Overlapping pair projectors on a tree of six sites

Each site has d states, and Pᵢⱼ projects two sites on the pair state (i,j) = Σₖ|kk⟩/√d. Enclose the lowest eigenvalue E₀ of
  (a) H = −P₁₂ − P₂₃ − P₂₄ − P₄₅ − P₄₆, with d = 3
  (b) H = −2P₁₂ − 2P₂₃ − P₂₄ − 2P₄₅ − 2P₄₆, with d = 3
  (c) H = −3P₁₂ − 3P₂₃ − 4P₂₄ − 3P₄₅ − 3P₄₆, with d = 3
  (d) H = −2P₁₂ − 2P₂₃ − P₂₄ − 2P₄₅ − 2P₄₆, with d = 4

Bounds, including intermediate ones, are rounded outwards (lower ones down, upper ones up). Percentages come from the rounded numbers as printed.

(a) Giving each term its own lowest eigenvalue, E₀ ≥ −5. Two projectors that share a site obey PP′P = P/d², so their ranges overlap by 1/d. Divide each bond's coupling into weights w for its two ends. Around one site, Σ wP is then at most the top eigenvalue of the Gram matrix with diagonal w and other entries √(ww′)/d. That matrix is diagonal plus rank one, so a number λ, no less than any w, is at least that eigenvalue if Σ w/(dλ − (d − 1)w) ≤ 1. Split −H into the left sides of
  P₁₂ + P₂₃ + (1/2)P₂₄ ≤ 1.46, as 1/2.38 + 1/2.38 + 0.5/3.38 ≤ 0.9883
  (1/2)P₂₄ + P₄₅ + P₄₆ ≤ 1.46, as 0.5/3.38 + 1/2.38 + 1/2.38 ≤ 0.9883
So E₀ ≥ −2.92.

For an upper bound, take a + b + c with a = (1,2)(3,5)(4,6), b = (1,6)(2,3)(4,5), c = (1,2)(3,6)(4,5). Two such products, drawn together, form loops, and overlap by d^(loops − pairs). Pᵢⱼ multiplies that by 1 if i and j are an odd number of steps apart on a loop, by 1/d if an even number, and by 1/d² if on different loops. So
  ⟨a|H|a⟩ = −(2 + 3/9) = −7/3
  ⟨a|b⟩ = 1/9, ⟨a|H|b⟩ = −(1/9)(5) = −5/9
  ⟨a|c⟩ = 1/3, ⟨a|H|c⟩ = −(1/3)(3 + 2/9) = −29/27
  ⟨b|H|b⟩ = −(2 + 3/9) = −7/3
  ⟨b|c⟩ = 1/3, ⟨b|H|c⟩ = −(1/3)(3 + 2/9) = −29/27
  ⟨c|H|c⟩ = −(2 + 3/9) = −7/3
and ⟨H⟩ = [−7/3 + 2·(−5/9) + 2·(−29/27) − 7/3 + 2·(−29/27) − 7/3]/[1 + 2·(1/9) + 2·(1/3) + 1 + 2·(1/3) + 1] = −335/123 ≤ −2.7235.

Hence −2.92 ≤ E₀ ≤ −2.7235, a gap of 9.1% of the trial energy's depth below the spectrum's mean (at −5/9). Numerically (uncertified) E₀ ≈ −2.9005, so the upper bound has 90% of the slack.

(b) Term by term, E₀ ≥ −9. Split −H into the left sides of
  2P₁₂ + 2P₂₃ + (1/2)P₂₄ ≤ 2.77, as 2/4.31 + 2/4.31 + 0.5/7.31 ≤ 0.9965
  (1/2)P₂₄ + 2P₄₅ + 2P₄₆ ≤ 2.77, as 0.5/7.31 + 2/4.31 + 2/4.31 ≤ 0.9965
So E₀ ≥ −5.54.

For an upper bound, take a + b + c with a = (1,2)(3,5)(4,6), b = (1,2)(3,6)(4,5), c = (1,5)(2,3)(4,6). So
  ⟨a|H|a⟩ = −(4 + 5/9) = −41/9
  ⟨a|b⟩ = 1/3, ⟨a|H|b⟩ = −(1/3)(6 + 3/9) = −19/9
  ⟨a|c⟩ = 1/3, ⟨a|H|c⟩ = −(1/3)(6 + 3/9) = −19/9
  ⟨b|H|b⟩ = −(4 + 5/9) = −41/9
  ⟨b|c⟩ = 1/9, ⟨b|H|c⟩ = −(1/9)(9) = −1
  ⟨c|H|c⟩ = −(4 + 5/9) = −41/9
and ⟨H⟩ = [−41/9 + 2·(−19/9) + 2·(−19/9) − 41/9 + 2·(−1) − 41/9]/[1 + 2·(1/3) + 2·(1/3) + 1 + 2·(1/9) + 1] = −217/41 ≤ −5.2926.

Hence −5.54 ≤ E₀ ≤ −5.2926, a gap of 5.8% of the trial energy's depth below the spectrum's mean (at −1). Numerically E₀ ≈ −5.5296, so the upper bound has 96% of the slack.

(c) Term by term, E₀ ≥ −16. Split −H into the left sides of
  3P₁₂ + 3P₂₃ + 2P₂₄ ≤ 4.53, as 3/7.59 + 3/7.59 + 2/9.59 ≤ 0.9991
  2P₂₄ + 3P₄₅ + 3P₄₆ ≤ 4.53, as 2/9.59 + 3/7.59 + 3/7.59 ≤ 0.9991
So E₀ ≥ −9.06.

For an upper bound, take 2a + 2b + c with a = (1,2)(3,5)(4,6), b = (1,6)(2,3)(4,5), c = (1,5)(2,4)(3,6). So
  ⟨a|H|a⟩ = −(6 + 10/9) = −64/9
  ⟨a|b⟩ = 1/9, ⟨a|H|b⟩ = −(1/9)(16) = −16/9
  ⟨a|c⟩ = 1/9, ⟨a|H|c⟩ = −(1/9)(16) = −16/9
  ⟨b|H|b⟩ = −(6 + 10/9) = −64/9
  ⟨b|c⟩ = 1/9, ⟨b|H|c⟩ = −(1/9)(16) = −16/9
  ⟨c|H|c⟩ = −(4 + 12/9) = −16/3
and ⟨H⟩ = [4·(−64/9) + 8·(−16/9) + 4·(−16/9) + 4·(−64/9) + 4·(−16/9) − 16/3]/[4 + 8·(1/9) + 4·(1/9) + 4 + 4·(1/9) + 1] = −816/97 ≤ −8.4123.

Hence −9.06 ≤ E₀ ≤ −8.4123, a gap of 9.8% of the trial energy's depth below the spectrum's mean (at −16/9). Numerically E₀ ≈ −9.0551, so the upper bound has over 99% of the slack.

(d) Term by term, E₀ ≥ −9. Split −H into the left sides of
  2P₁₂ + 2P₂₃ + (1/2)P₂₄ ≤ 2.57, as 2/4.28 + 2/4.28 + 0.5/8.78 ≤ 0.9916
  (1/2)P₂₄ + 2P₄₅ + 2P₄₆ ≤ 2.57, as 0.5/8.78 + 2/4.28 + 2/4.28 ≤ 0.9916
So E₀ ≥ −5.14.

For an upper bound, take a + b + c with a = (1,2)(3,5)(4,6), b = (1,2)(3,6)(4,5), c = (1,5)(2,3)(4,6). So
  ⟨a|H|a⟩ = −(4 + 5/16) = −69/16
  ⟨a|b⟩ = 1/4, ⟨a|H|b⟩ = −(1/4)(6 + 3/16) = −99/64
  ⟨a|c⟩ = 1/4, ⟨a|H|c⟩ = −(1/4)(6 + 3/16) = −99/64
  ⟨b|H|b⟩ = −(4 + 5/16) = −69/16
  ⟨b|c⟩ = 1/16, ⟨b|H|c⟩ = −(1/16)(9) = −9/16
  ⟨c|H|c⟩ = −(4 + 5/16) = −69/16
and ⟨H⟩ = [−69/16 + 2·(−99/64) + 2·(−99/64) − 69/16 + 2·(−9/16) − 69/16]/[1 + 2·(1/4) + 2·(1/4) + 1 + 2·(1/16) + 1] = −54/11 ≤ −4.9090.

Hence −5.14 ≤ E₀ ≤ −4.9090, a gap of 5.3% of the trial energy's depth below the spectrum's mean (at −9/16). Numerically E₀ ≈ −5.1213, so the upper bound has 92% of the slack.